A strict-correlation bound on the ground state of three electrons hopping on 8 sites of a triangular lattice

A finite lattice model has three spin-polarized electrons, at most one per site. Along two unit vectors at 60°, the sites are A (1,0), B (1,1), C (0,2), D (1,2), E (2,2), F (0,3), G (1,3), H (0,4):

  A
   B
  C D E
   F G
    H

The Coulomb pair energy 120/r is rounded to w = 120, 69, 60, 45, 40, 33 at squared distances r² = 1, 3, 4, 7, 9, 13. With n_i counting the particles on site i, the Hamiltonian is Ĥ = T + W, where W is the total repulsion and T hops with amplitude −t = −10 along the bonds AB, BC, BD, CD, CF, DE, DF, DG, EG, FG, FH, GH. E₀ is its lowest eigenvalue.

Bounds are rounded outwards (lower ones down, upper ones up). Gaps come from the printed numbers.

The pair energies are
    B   C   D   E   F   G   H
A 120  69  60  45  45  40  33
B     120 120  69  69  60  45
C         120  60 120  69  60
D             120 120 120  69
E                  69 120  60
F                     120 120
G                         120

Upper bounds. Without hopping, the best configuration (list of occupied sites) is AEH, with repulsion 45 + 33 + 60 = 138, so E₀ ≤ 138. A trial vector from diagonalizing 56 states gives E₀ ≤ 121.85, with ⟨n⟩ = A 0.94, B 0.06, C 0.03, D 0.15, E 0.78, F 0.14, G 0.07, H 0.83. Gaps are relative to the 16.15 that hopping gains.

Lower bounds. For any potential u, Ĥ = (T + Σ u_i n_i) + (W − Σ u_i n_i). The first part describes free fermions, and is at least the sum of its lowest filled levels, which are rounded down here. The second is classical, and is at least its minimum over the 56 configurations.
1. Take u = 0. The filled levels sum to −34.66 − 15.10 − 6.19 = −55.95. The classical minimum is 138, at AEH. So E₀ ≥ 82.05 (gap 246%).
2. Take the mean field of the trial occupations, Σ_{j≠i} w_ij ⟨n_j⟩, rounded and shifted: u = (0, 149, 118, 153, 44, 140, 181, 28). The filled levels sum to −0.68 + 26.26 + 42.23 = 67.81. The classical minimum is 249 − 470 = −221, at BFG. So E₀ ≥ −153.19 (gap 1703%).
3. Maximize over u, which is Kohn–Sham theory with the strictly correlated functional, and round: u = (0, 36, 20, 33, 9, 32, 40, 11). The filled levels sum to −8.26 − 2.33 + 7.10 = −3.49. The classical minimum is 178 − 60 = 118, at ACG (tied with ADH, AEF, AEH and BEH). So E₀ ≥ 114.51 (gap 45%).

Before u is rounded, mixtures of the free ground states and of the classical minima share one density, A 0.90, B 0.10, C 0.13, D 0.21, E 0.66, F 0.20, G 0.13, H 0.66 (uncertified; rounding makes them total 2.99). The determinant of the filled levels is itself a trial state, with energy at most 130.0. The gap of 7.34 has two sources: the trial vector lies 3.64 above step 3's sum of levels and 3.70 above its classical minimum. Eight of the vector's likeliest configurations are
configuration | repulsion W | Σu | W − Σu above its minimum | probability
AEH | 45 + 33 + 60 = 138 | 20 | 0 | 0.585
ADH | 60 + 33 + 69 = 162 | 44 | 0 | 0.130
AEF | 45 + 45 + 69 = 159 | 41 | 0 | 0.115
BEH | 69 + 45 + 60 = 174 | 56 | 0 | 0.041
AGH | 40 + 33 + 120 = 193 | 51 | 24 | 0.034
AEG | 45 + 40 + 120 = 205 | 49 | 38 | 0.022
ACH | 69 + 33 + 60 = 162 | 31 | 13 | 0.021
AFH | 45 + 33 + 120 = 198 | 43 | 37 | 0.0073

Changing the hopping, with u optimized anew and each gap relative to that hopping's gain:
t | E₀ ≥, with u = 0 | E₀ ≥, best u | E₀ ≤ | gap
2 | 126.8 | 137.241 | 137.377 | 22%
8 | 93.2 | 122.51 | 127.54 | 48%
10 | 82.0 | 114.51 | 121.85 | 45%
20 | 26.1 | 68.12 | 83.52 | 28%
80 | −309.5 | −245.99 | −221.32 | 6.9%
200 | −980.6 | −905.18 | −881.78 | 2.3%